Pairing of 14 active neutrons in the orbits above ¹³²Sn: quasi-spin bounds

Above a frozen core, the model keeps four levels (f7/2, p3/2, p1/2, h9/2) at ε = 0, 0.9, 1.4, 1.6 MeV, with room for Ω = 4, 2, 1, 5 time-reversed pairs. All 14 neutrons are paired (seniority 0). With p_j pairs in level j, and S₊ = Σ S_j₊ creating a pair in any state,
H = 1.8 p₂ + 2.8 p₃ + 3.2 p₄ − G S₊S₋, G = 0.4 MeV.
Bound the lowest energy E in this sector.

Bounds are rounded outwards (lower ones down, upper ones up), and the terms that go into them to the safe side. Gaps come from the printed numbers, unless stated otherwise.

The levels are quasi-spins 2, 1, 1/2, 5/2, with S_j₊S_j₋ = p_j(Ω_j − p_j + 1). The Fermi sea p = (4, 2, 1, 0) gives E ≤ 6.4 − 0.4·(4·1 + 2·1 + 1·1) = 3.6. The total quasi-spin is ≤ 6, so its Casimir gives S₊S₋ ≤ 7·6 = 42 and E ≥ 6.4 − 0.4·42 = −10.4. The state φ that attains 42 fills each level to 7/12, and has energy (7/12)·22.4 − 16.8 ≤ −3.73.

Pair vibrations (RPA). Close the lowest two levels, with six pairs and energy 3.6. Let b = S_j₋/√Ω_j above and S_j₊/√Ω_j below. Then b†b is at most the number of excitations and [b, b†] ≤ 1, so Bogoliubov's sum of squares for true bosons, if stable, still bounds H from below. Give the bosons the coupling 0.072, and bound the other 0.328 of G by the Casimir. The modes solve
4/z + 2/(z − 1.8) + 1/(2.8 − z) + 5/(3.2 − z) = 1/0.072.
At z = 2.416 the left side is at most 1.656 + 3.247 + 2.605 + 6.378 < 1/0.072, so this chemical potential is stable, and the roots below that are ≤ 0.306 and 2.149. Their shifts from the closed levels give the zero-point energy, and the extra pair counts at the chemical potential, so E ≥ 3.6 + 2.416 − (0.306 − 0) − (2.149 − 1.8) − 0.328·42 ≥ −8.42.

Schur complement. The state φ draws 7 of 12 places without replacement, so its energy variance is (7·5/11)·[65.52/12 − (22.4/12)²] ≤ 6.286. Orthogonal to φ the quasi-spin is ≤ 5, so S₊S₋ ≤ 6·5 and H ≥ 6.4 − 0.4·30 = −5.6. With φ's energy rounded down, the lower root of (−3.734 − E)(−5.6 − E) = 6.286 gives E ≥ −7.35.

Barta. No off-diagonal element of H is positive, so E is at least the least local energy Hψ/ψ of any ψ > 0. With the amplitude Π x_j^p_j on each placement of the 7 pairs, Hψ/ψ = Σ 2ε_j p_j − G[7 + (Σ p_j/x_j)(Σ (Ω_j − p_j) x_j)]. For x = 1, 0.759, 0.604, 0.544, the five lowest of the 26 fillings p and the highest are
(4, 2, 0, 1): 6.8 − 0.4·(7 + 8.4733·2.78) ≥ −5.423
(4, 2, 1, 0): 6.4 − 0.4·(7 + 8.2907·2.72) ≥ −5.421
(4, 0, 0, 3): 9.6 − 0.4·(7 + 9.51471·3.21) ≥ −5.417
(1, 0, 1, 5): 18.8 − 0.4·(7 + 11.8469·4.518) ≥ −5.410
(4, 1, 0, 2): 8.2 − 0.4·(7 + 8.994·2.995) ≥ −5.375
(1, 2, 1, 3): 16 − 0.4·(7 + 10.8054·4.088) ≥ −4.469
So E ≥ −5.423.

Two-level pieces. Write H as a sum of three pieces, each with one step of the spectrum and a share of G, so that E is at least the sum of their minima. With q pairs above level k, a piece is tridiagonal in q, for two quasi-spins that Perron–Frobenius makes maximal.
k | piece | quasi-spins | q | lowest ≥
1 | 1.8 q − 0.208 S₊S₋ | 2, 4 | 3 to 7 | −1.187
2 | 1 q − 0.136 S₊S₋ | 3, 3 | 1 to 6 | −2.699
3 | 0.4 q − 0.056 S₊S₋ | 7/2, 5/2 | 0 to 5 | −1.373
Piece 1 has diagonal (0.824, 1.792, 3.592, 6.224, 9.688) and off-diagonal −0.208·(√80, √120, √108, √56). Shifted by 1.187, its pivots are 2.01, 1.26, 0.652, 0.242, 0.86 > 0.
Piece 2 has diagonal (−0.632, −0.72, −0.264, 0.736, 2.28, 4.368) and off-diagonal −0.136·(√60, √120, 12, √120, √60). Shifted by 2.699, its pivots are 2.07, 1.44, 0.896, 0.462, 0.176, 0.78 > 0.
Piece 3 has diagonal (−0.392, −0.552, −0.488, −0.2, 0.312, 1.048) and off-diagonal −0.056·(√35, √96, √135, √128, √75). Shifted by 1.373, its pivots are 0.981, 0.709, 0.460, 0.254, 0.102, 0.11 > 0.
Summing all three, E ≥ −5.259.

The projected BCS state (S₁₊ + 0.7 S₂₊ + 0.56 S₃₊ + 0.51 S₄₊)⁷|0⟩/7! has a squared norm of about 5.89, the t⁷ coefficient of (1 + t)⁴ (1 + 0.49 t)² (1 + 0.3136 t) (1 + 0.2601 t)⁵. It has ⟨p⟩ ≈ 3.09, 1.22, 0.490, 2.19 and, from unrounded values, Σ 2ε_j⟨p_j⟩ ≤ 10.59646 and ⟨S₊S₋⟩ ≥ 38.9741, so E ≤ 10.59646 − 0.4·38.9741 ≤ −4.9931. Barta's least and greatest local energies Hψ/ψ for a converged ψ > 0 (26 components, 10 ms) give −4.9950 ≤ E ≤ −4.9949, with ⟨p⟩ ≈ 3.09, 1.22, 0.489, 2.20. That upper bound is a gain of 8.5949 MeV on the sea, of which this projected state misses 0.021%.

The column G = 0.4 gives the gap from each lower bound above to −4.9949, as a share of that gain. The other two use their own gains, and retuned, unrounded bounds.
method | G = 0.1 | G = 0.4 | G = 1.6 | time
Casimir | 461% | 63% | 13% | <1 ms
bosons | 143% | 40% | 8.8% | 70 ms
Schur | 425% | 27% | 0.32% | <1 ms
Barta | 50% | 5.0% | 0.29% | 20 ms
two-level pieces | 65% | 3.1% | 0.14% | 30 ms